Bounds on the pair-binding energy of an 11-site piece of the triangular lattice in the attractive Hubbard model

The sites, with one orbital each, lie on a triangular grid:

       1   2   3   4   5
 6   7       8       9
      10  11

The 13 nearest-neighbour bonds are 1–2–3–4–5, 6–7, 10–11, 1–7, 2–8, 3–8, 4–9, 5–9, 7–10 and 8–11. The Hamiltonian is H = −t Σ hᵢⱼ + U Σ nᵢ↑nᵢ↓, where hᵢⱼ = Σσ (c†ᵢσ cⱼσ + h.c.) hops along a bond. Here t = 1 and U = −1, so energies are in units of t.

E(N) is the lowest energy of this finite lattice model with N electrons and any spin. We bound Δ = E(10) + E(8) − 2E(9).

Bounds are rounded outwards (lower ones down, upper ones up). Differences and percentages come from the printed numbers.

The one-electron levels are −2.6026, −2.0405, −1.5960, −1.0480, −0.1682, 0.2797, 1 (twice), 1.2461, 1.8281 and 2.1015, so nine free electrons leave an open shell, with one in the orbital at −0.1682. Site by site, the frontier orbital is (0.50, 0.20, −0.35, −0.14, 0.16, −0.67, −0.11, −0.12, 0.16, 0.14, 0.14) at −0.1682.

energy | N = 8 | N = 9 | N = 10 | second difference
free electrons | −14.5742 | −14.7424 | −14.9106 | 0.0000
least interaction energy | −4 | −4 | −5 | −1
best determinant found (upper bounds) | −16.121 | −16.568 | −17.310 | −0.295
Lanczos vector (upper bounds) | −16.258 | −16.714 | −17.472 | −0.302

The Lanczos vectors have spins 0, 1/2 and 0. To prove Δ < 0, a lower bound on E(9) must exceed the mean of its neighbours' upper bounds, −16.865. For each N we minimize ⟨H⟩ over moments for which ⟨A†B⟩ is a positive semidefinite matrix and ⟨A†(Σnᵢ − N)⟩ = 0, averaging over the symmetry (5↔9), and verify the dual solution in interval arithmetic. For N = 9 every multiplet has a member with total Sᶻ = ½, so that is fixed too. Rung 0 draws A and B from 1, cᵢσ, nᵢ, nᵢ↑nᵢ↓, cᵢ↑cᵢ↓ and the spins Sᵢ, and each later rung adds a family, all together with adjoints, spin-rotated images and i ↔ j.

rung | added | most moments | seconds | E(8) ≥ | E(9) ≥ | E(10) ≥ | Δ ≥ | Δ ≤
0 | – | 625 | 0.3 | −18.575 | −18.743 | −19.911 | −5.058 | 3.756
1 | nᵢ↓cᵢ↑ on the 11 sites | 899 | 0.4 | −16.345 | −16.857 | −17.639 | −0.556 | −0.016
2 | c†ⱼ↓cᵢ↑cᵢ↓ on the 13 bonds | 2072 | 4.6 | −16.324 | −16.805 | −17.604 | −0.500 | −0.120
3 | nᵢcⱼ↑ on the 13 bonds | 3969 | 31 | −16.288 | −16.757 | −17.529 | −0.389 | −0.216

Rung 1 is the first to prove Δ < 0, so no chemical potential makes N = 9 the ground state. Moving one electron between two separate copies that hold 9 each lowers their total energy by 0.216 to 0.389. The last brackets on the three energies are 0.030, 0.043 and 0.057 wide, which makes that on Δ 0.173 wide, or 57% of the trial states' |Δ|.

Rung 2 gives these bounds when it is told less about the sector. With only the mean number fixed, it admits an equal mixture of 8 and 10 electrons, so no list of operators could prove Δ < 0.

rung 2 with | E(8) ≥ | E(9) ≥ | E(10) ≥ | Δ ≥ | Δ ≤
no condition on Sᶻ | −16.324 | −17.046 | −17.604 | −0.500 | 0.362
only ⟨Σnᵢ⟩ = N | −16.325 | −17.047 | −17.605 | −0.502 | 0.364

These are some of the last rung's uncertified moments, with the symmetry-averaged trial states' in brackets.

moment | N = 8 | N = 9 | N = 10
⟨n₁⟩ | 0.722 (0.715) | 0.992 (1.002) | 1.255 (1.282)
⟨n₂⟩ | 0.803 (0.805) | 0.842 (0.842) | 0.832 (0.823)
⟨n₃⟩ | 0.606 (0.603) | 0.764 (0.765) | 0.830 (0.809)
⟨n₄⟩ | 0.732 (0.731) | 0.757 (0.754) | 0.750 (0.741)
⟨n₅⟩ | 0.620 (0.620) | 0.654 (0.655) | 0.665 (0.659)
⟨n₆⟩ | 0.299 (0.291) | 0.713 (0.702) | 1.336 (1.395)
⟨n₇⟩ | 1.006 (1.011) | 0.999 (1.005) | 0.954 (0.941)
Σ⟨nᵢ↑nᵢ↓⟩ | 1.892 (1.839) | 2.216 (2.136) | 2.838 (2.752)

Around other electron numbers, rung 2 gives:

N | E(N) ≥ | E(N) ≤ | Δ ≥ | trial Δ | Δ ≤
5 | −11.652 | −11.565 | – | – | –
6 | −13.602 | −13.527 | 0.572 | 0.734 | 0.884
7 | −14.830 | −14.755 | −0.416 | −0.275 | −0.125
8 | −16.324 | −16.258 | 0.881 | 1.047 | 1.179
9 | −16.805 | −16.714 | −0.500 | −0.302 | −0.120
10 | −17.604 | −17.472 | 0.400 | 0.607 | 0.871
11 | −17.739 | −17.623 | −0.430 | −0.170 | 0.062
12 | −18.072 | −17.944 | 0.474 | 0.792 | 1.048
13 | −17.675 | −17.473 | – | – | –